Choosing moments to bound the energy of the phenalenyl radical in the Hubbard model

The molecule is C₁₃H₉, with the SMILES [CH]1C=Cc2cccc3cccc1c23. Its 13 carbons, numbered in that order, have one π orbital each, and the 15 bonds are 1–2–…–13, 1–12, 4–13 and 8–13. The Hamiltonian is H = −t Σ hᵢⱼ + U Σ nᵢ↑nᵢ↓, where hᵢⱼ = Σσ (c†ᵢσ cⱼσ + h.c.) hops along a bond. Here t = 1 and U = 6, so energies are in units of t.

E₀ is the lowest energy of this finite lattice model with 13 π electrons. Which of nine families of constraints raise a lower bound on it most cheaply?

Bounds are rounded outwards (lower ones down, upper ones up), and in the table of candidates, shares between 1.5% and 2% are rounded down. Unless stated otherwise, gaps and percentages come from the printed numbers.

The Hückel levels are ±2.449, ±1.732 (twice), ±1 (three times) and 0, so 13 free electrons leave an open shell, with one in the orbital at 0, at a total of −17.83. With the interaction, the best determinant found gives E₀ ≤ −4.818, and a matrix-product state of bond dimension 200 gives E₀ ≤ −6.090. Their difference, 1.272, serves as the correlation energy.

A ground state chosen with total Sᶻ = ½ makes the matrix ⟨A†B⟩ positive semidefinite for A, B in any list of operators, and has ⟨A†(Σnᵢ − 13)⟩ = ⟨A†(Sᶻ − ½)⟩ = 0, so the least ⟨H⟩ under these conditions is a lower bound. The first list has 1, cᵢσ, nᵢ, nᵢ↑nᵢ↓, cᵢ↑cᵢ↓, the spins Sᵢ and their adjoints. Averaging over particle–hole conjugation and the six permutations of the atoms that preserve H leaves 139 unknown moments, and the bound is −17.828, which up to rounding is no better than dropping the interaction. No state has the optimal moments found. They make atom 2 empty, single and double with probabilities p₀ = 0.000, p₁ = 1.000 and p₂ = 0.000, for which Cauchy–Schwarz limits √(⟨h₁₂⟩² + ⟨h₂₃⟩²) to √(8p₁)(√p₀ + √p₂) = 0.00, yet they have √(1.341² + 1.341²) = 1.90.

At atom 4 the equations of motion are
  [c₄↑, H] = −c₃↑ − c₅↑ − c₁₃↑ + 6n₄↓c₄↑,
  [n₄↓c₄↑, H] = 6n₄↓c₄↑ − (n₄↓c₃↑ − S⁻₄c₃↓ + c†₃↓c₄↑c₄↓) − (n₄↓c₅↑ − S⁻₄c₅↓ + c†₅↓c₄↑c₄↓) − (n₄↓c₁₃↑ − S⁻₄c₁₃↓ + c†₁₃↓c₄↑c₄↓).
They suggest some of these nine candidates, each taken together with adjoints, spin-rotated images and i ↔ j:
- Hubbard operators: nᵢ↓cᵢ↑ on the 13 atoms
- bond hops: c†ᵢσ cⱼσ′ on the 15 bonds
- spin-dressed electrons: Sᶻᵢcⱼ↑ + S⁻ᵢcⱼ↓ on the 15 bonds
- pair-dressed holes: c†ⱼ↓cᵢ↑cᵢ↓ on the 15 bonds
- spin-3/2 operators: S⁺ᵢcⱼ↓ on the 15 bonds
- distant spin dressings: Sᶻᵢcₖ↑ + S⁻ᵢcₖ↓ on the 21 pairs i, k two bonds apart
- distant pair dressings: c†ₖ↓cᵢ↑cᵢ↓ on the 21 pairs i, k two bonds apart
- two-site density matrices: ρ ⪰ 0 on the 15 bonds
- stationarity conditions: ⟨[H, A†B]⟩ = 0, true of any eigenstate, for A and B of the form cᵢ↑ or nᵢ↓cᵢ↑

Each round tries every candidate left. The table gives the share of the remaining gap that it closes, and in brackets the moments that it adds. Of those that close at least 2% and a third of the round's largest share, the best per added moment is kept. A row ends when its family is kept. We stop after six rounds. Figures for sets whose bounds aren't printed use unrounded values.

candidate | round 1 | round 2 | round 3 | round 4 | round 5 | round 6
Hubbard operators | 87% (46) | 79% (37)
bond hops | 82% (234) | 69% (228) | 0% (228) | 11% (209) | 0.5% (182) | 1% (172)
spin-dressed electrons | 0% (147) | 36% (138) | 49% (194)
pair-dressed holes | 51% (135) | 22% (129) | 5% (185) | 1.5% (306) | 2% (468)
spin-3/2 operators | 0% (224) | 14% (215) | 1.5% (271) | 23% (354) | 1.8% (486) | 1.8% (598)
distant spin dressings | 0% (232) | 21% (232) | 17% (297) | 38% (496)
distant pair dressings | 1% (221) | 10% (221) | 1% (291) | 1% (482) | 1.6% (695) | 11% (792)
two-site density matrices | 41% (9)
stationarity conditions | 0% (53) | 1.5% (50) | 0.2% (40) | 0.2% (40) | 0.1% (40) | 1% (35)

round | added | moments | largest block | seconds for the kept set | E₀ ≥ | gap/correlation energy
1 | two-site density matrices | 148 | 16 | 0.2 | −13.050 | 547%
2 | Hubbard operators | 185 | 16 | 0.2 | −7.574 | 117%
3 | spin-dressed electrons | 379 | 32 | 0.7 | −6.846 | 59%
4 | distant spin dressings | 875 | 53 | 3.0 | −6.560 | 37%
5 | pair-dressed holes | 1343 | 69 | 7.2 | −6.550 | 36%
6 | distant pair dressings | 2135 | 90 | 22 | −6.501 | 32%

The spin-dressed electrons work together with the two-site density matrices: they raise the bound by under 0.001 in round 1, but by 2.538 in round 2. Once the Hubbard operators are in, the gain from bond hops falls from 4.798 to under 0.001. Leaving one family out of the final set multiplies its gap by 1.00 (two-site density matrices), 5.8 (Hubbard operators), 2.8 (spin-dressed electrons), 1.70 (distant spin dressings), 1.12 (pair-dressed holes) and 1.12 (distant pair dressings).

Here are some uncertified moments of the optima found, beside the symmetry-averaged trial state's. Some spin correlations are left out.

moment | round 1 | round 2 | round 6 | trial state
⟨n₁↑n₁↓⟩ | 0.058 | 0.057 | 0.061 | 0.060
⟨n₂↑n₂↓⟩ | 0.059 | 0.061 | 0.063 | 0.063
⟨n₄↑n₄↓⟩ | 0.058 | 0.079 | 0.080 | 0.080
⟨n₁₃↑n₁₃↓⟩ | 0.037 | 0.074 | 0.081 | 0.081
⟨h₁₂⟩ | 1.241 | 0.893 | 0.843 | 0.818
⟨h₁,₁₂⟩ | 1.182 | 0.820 | 0.747 | 0.712
⟨h₄,₁₃⟩ | 0.982 | 0.777 | 0.739 | 0.705
⟨S₁·S₂⟩ | – | – | −0.399 | −0.393
⟨S₁·S₁₂⟩ | – | – | −0.308 | −0.299
⟨S₄·S₁₃⟩ | – | – | −0.270 | −0.270

The mean occupations per one-electron orbital, each rounded on its own, are:

level | round 1 | round 2 | round 6 | trial state
−2.449 | 1.993 | 1.862 | 1.751 | 1.751
−1.732 | 1.980 | 1.744 | 1.685 | 1.660
−1.000 | 1.971 | 1.539 | 1.556 | 1.507
0.000 | 1.000 | 1.000 | 1.000 | 1.000
1.000 | 0.029 | 0.461 | 0.444 | 0.493
1.732 | 0.020 | 0.256 | 0.315 | 0.340
2.449 | 0.007 | 0.138 | 0.249 | 0.249

With the multipliers checked in interval arithmetic, the families kept give −6.501 ≤ E₀ ≤ −6.090. For other values of U, here is the bracket with the first list and Hubbard operators, and the share of it that one more family closes.

U | 1 | 2 | 4 | 8 | 16
E₀ ≤ | −14.797 | −12.217 | −8.379 | −4.717 | −2.447
E₀ ≥ | −14.989 | −12.778 | −9.633 | −6.166 | −3.414
bond hops | 0% | 0% | 0% | 0% | 0%
spin-dressed electrons | 42% | 50% | 49% | 50% | 52%
pair-dressed holes | 8% | 7% | 5% | 4% | 2%
spin-3/2 operators | 2% | 2% | 1% | 1% | 0.4%
distant spin dressings | 23% | 23% | 19% | 15% | 8%
distant pair dressings | 7% | 4% | 2% | 0.5% | 0.1%
two-site density matrices | 0% | 0% | 0% | 0% | 0%
stationarity conditions | 0.1% | 0.1% | 0.1% | 0.2% | 0.3%